Bounds on the magnetization of the site-dependent Hubbard model on the chain of linked pentagons at n = 1

Spin-½ electrons move on an infinite one-dimensional lattice with sites A, B, C, D and E in each cell. Each cell's bonds, with the far end's cell offset in brackets, are of four types:
  α (in pentagons): A–B, C–D, with t = 1
  β (in pentagons): A–E, D–E, with t = 1
  γ (in pentagons): B–C, with t = 1
  δ (links): D–A(1), with t = 0.5
Coordination numbers are 3 for A and D, and 2 for B, C and E.

  H = −Σ_bonds t T_ij + Σ_sites U d_i,

with T_ij = Σ_σ (c†_iσ c_jσ + h.c.), n_i = n_i↑ + n_i↓ and d_i = n_i↑ n_i↓. Here U = 0 on A and D; U = 2 on B, C and E. There is n = 1 electron per site. Let m be twice the total Sᶻ per site, and e(m) the lowest energy per site at that m. How large can m be in a ground state, with and without a field term −b m?

Bounds are rounded outwards (lower ones down, upper ones up), and the lines' intercepts down; a tiny safety margin can shift even round values. Percentages come from the printed numbers, and the percentage of saturation is rounded up.

Lower bounds come from Anderson's argument. In a symmetry-averaged state equivalent terms have equal means, so one cell of H − μ Σ n_i − 2bSᶻ has the same mean as any cluster operator h with the same total coefficient for each type of term. That mean is at least the lowest level of h over all particle numbers, or the sum of these if several clusters share h. The equivalent sites are A ~ D and B ~ C. The coefficients are optimized on the sites A0 B0 C0 E0 (I) and C0 D0 E0 A1 (II), and then on D0 A1 B1 C1 D1 E1 A2, in 2 s a point. Sites are named by position, so B1 is site B of cell 1. Upper bounds are from matrix-product states of bond dimension up to 56. The gap between the two is given relative to the energy 1.0443 that the lowest trial state gains over uncorrelated sites, filled at random so as to minimize just the on-site terms. These have energy 0.

At m = 1/5, with sites numbered from 1 as listed, the coefficients on four sites, at μ = 0.52 and b = 0.46, round to
  h on I = −1.25 T_12 − 1.02 T_14 − T_23 + 3.25 d_2 + 0.53 d_3 + 1.03 d_4 − 0.48 n_1 − 0.97 n_2 − 0.03 n_3 − 0.28 n_4 − 1.21 Sᶻ_1 − 1.13 Sᶻ_2 − 0.69 Sᶻ_3 − 0.87 Sᶻ_4.
  h on II = −0.75 T_12 − 0.98 T_23 − 0.5 T_24 + 0.22 d_1 + 0.97 d_3 − 0.53 n_2 − 0.03 n_4 − 0.04 n_1 − 0.24 n_3 − 0.65 Sᶻ_2 + 0.02 Sᶻ_4 − 0.02 Sᶻ_1 − 0.05 Sᶻ_3.
With 0, 1, 2, … electrons the lowest levels are about 0.00, −2.99, −4.48, −5.599, −5.597, −5.35, −4.06, −2.40, 1.29 on I; 0.00, −1.89, −3.34, −3.383, −3.403, −3.402, −3.18, −2.05, −0.49 on II. The proved minima give e ≥ [−5.5992 − 3.4032 + 0.52 × 5 + 0.46]/5 ≥ −1.1885. A separate certificate, not shown, has less rounded coefficients, and its own minima over all particle numbers give −1.1877.

At m = 13/15, the coefficients on four sites, at μ = 0.4 and b = 1.93, round to
  h on I = −0.69 T_12 − 0.17 T_14 − T_23 + 1.55 d_2 + 0.52 d_3 + 0.08 d_4 − 0.14 n_1 − 0.32 n_2 − 0.19 n_3 + 0.03 n_4 − 1.16 Sᶻ_1 − 3.23 Sᶻ_2 − 1.63 Sᶻ_3 − 0.34 Sᶻ_4.
  h on II = −1.31 T_12 − 1.83 T_23 − 0.5 T_24 + 1.93 d_1 + 1.92 d_3 − 0.61 n_2 − 0.05 n_4 − 0.29 n_1 − 0.43 n_3 − 5.67 Sᶻ_2 − 0.89 Sᶻ_4 − 2.86 Sᶻ_1 − 3.52 Sᶻ_3.
The levels are about 0.00, −2.75, −3.60, −3.798, −3.800, −3.74, −3.38, −2.53, 0.91 on I; 0.00, −5.14, −7.03, −7.74, −7.850, −7.849, −7.07, −3.94, 1.09 on II. The proved minima give e ≥ [−3.8001 − 7.8501 + 0.4 × 5 + 1.93 × 13/3]/5 ≥ −0.2574. A separate certificate with less rounded coefficients gives −0.2573.

The table's other lower bounds, including all those on 7 sites, come from separate certificates that are not shown. Unless stated otherwise, what follows uses the better lower bound in each row. Full polarization is m = 1. Each certificate holds at every m, as a line of slope b below e(m).
m | lower bound, 4 sites | lower bound, 7 sites | upper bound | gap | the better bound's line
0 | −1.2465 | −1.0607 | −1.0442 | 1.6% | −1.0607
1/5 | −1.1877 | −1.0568 | −1.0443 | 1.2% | −1.107 + 0.251m
2/5 | −1.0618 | −0.9070 | −0.8693 | 3.6% | −1.2942 + 0.968m
3/5 | −0.7717 | −0.6570 | −0.6416 | 1.5% | −1.5198 + 1.438m
4/5 | −0.3859 | −0.3465 | −0.3364 | 0.97% | −1.7321 + 1.732m
13/15 | −0.2573 | −0.2310 | −0.2262 | 0.46% | −1.7321 + 1.732m
The fully polarized state is a single product state, with e(1) = 0 exactly.

Without a field, no line may lie above a trial energy at the ground state's m. Here the state with m = 1/5 reaches −1.0443, so m ≤ (−1.0443 + 1.1070)/0.251 ≤ 0.25. That is 25% of saturation at most. By convexity and spin reversal e(0) is the minimum, so full polarization costs at least 0.0000 + 1.0443 = 1.0443 and at most 0.0000 + 1.0607 = 1.0607 per site. To beat the state with m = 13/15, saturation needs b ≥ (0.0000 + 0.2262)/(2/15) ≥ 1.696.

In a field, m minimizes e − bm. A line a + sm and a trial value Φ of e − bm then require a + (s − b)m ≤ Φ.
  At b = 0.3 the state with m = 1/5 reaches −1.1043, so m ≥ (−1.1043 + 1.0607)/(0 − 0.3) ≥ 0.14 and m ≤ (−1.1043 + 1.2942)/(0.968 − 0.3) ≤ 0.29.
  At b = 0.7 the state with m = 1/5 reaches −1.1843, so m ≥ (−1.1843 + 1.0607)/(0 − 0.7) ≥ 0.17 and m ≤ (−1.1843 + 1.2942)/(0.968 − 0.7) ≤ 0.42.
  At b = 1 the state with m = 2/5 reaches −1.2693, so m ≥ (−1.2693 + 1.1070)/(0.251 − 1) ≥ 0.21 and m ≤ (−1.2693 + 1.5198)/(1.438 − 1) ≤ 0.58.
  At b = 1.4 the state with m = 3/5 reaches −1.4816, so m ≥ (−1.4816 + 1.2942)/(0.968 − 1.4) ≥ 0.43 and m ≤ (−1.4816 + 1.7321)/(1.732 − 1.4) ≤ 0.76.

Convexity also brackets the field that holds a given m between chords (lower limits under 0.01 are left out):
  m = 1/5: b ≤ (−0.8693 + 1.0568)/0.2 ≤ 0.94
  m = 2/5: b ≥ (−0.9070 + 1.0443)/0.2 ≥ 0.68 and b ≤ (−0.6416 + 0.9070)/0.2 ≤ 1.33
  m = 3/5: b ≥ (−0.6570 + 0.8693)/0.2 ≥ 1.06 and b ≤ (−0.3364 + 0.6570)/0.2 ≤ 1.61
  m = 4/5: b ≥ (−0.3465 + 0.6416)/0.2 ≥ 1.47 and b ≤ (0.0000 + 0.3465)/0.2 ≤ 1.74
  m = 13/15: b ≥ (−0.2310 + 0.3364)/(1/15) ≥ 1.58 and b ≤ (0.0000 + 0.2310)/(2/15) ≤ 1.74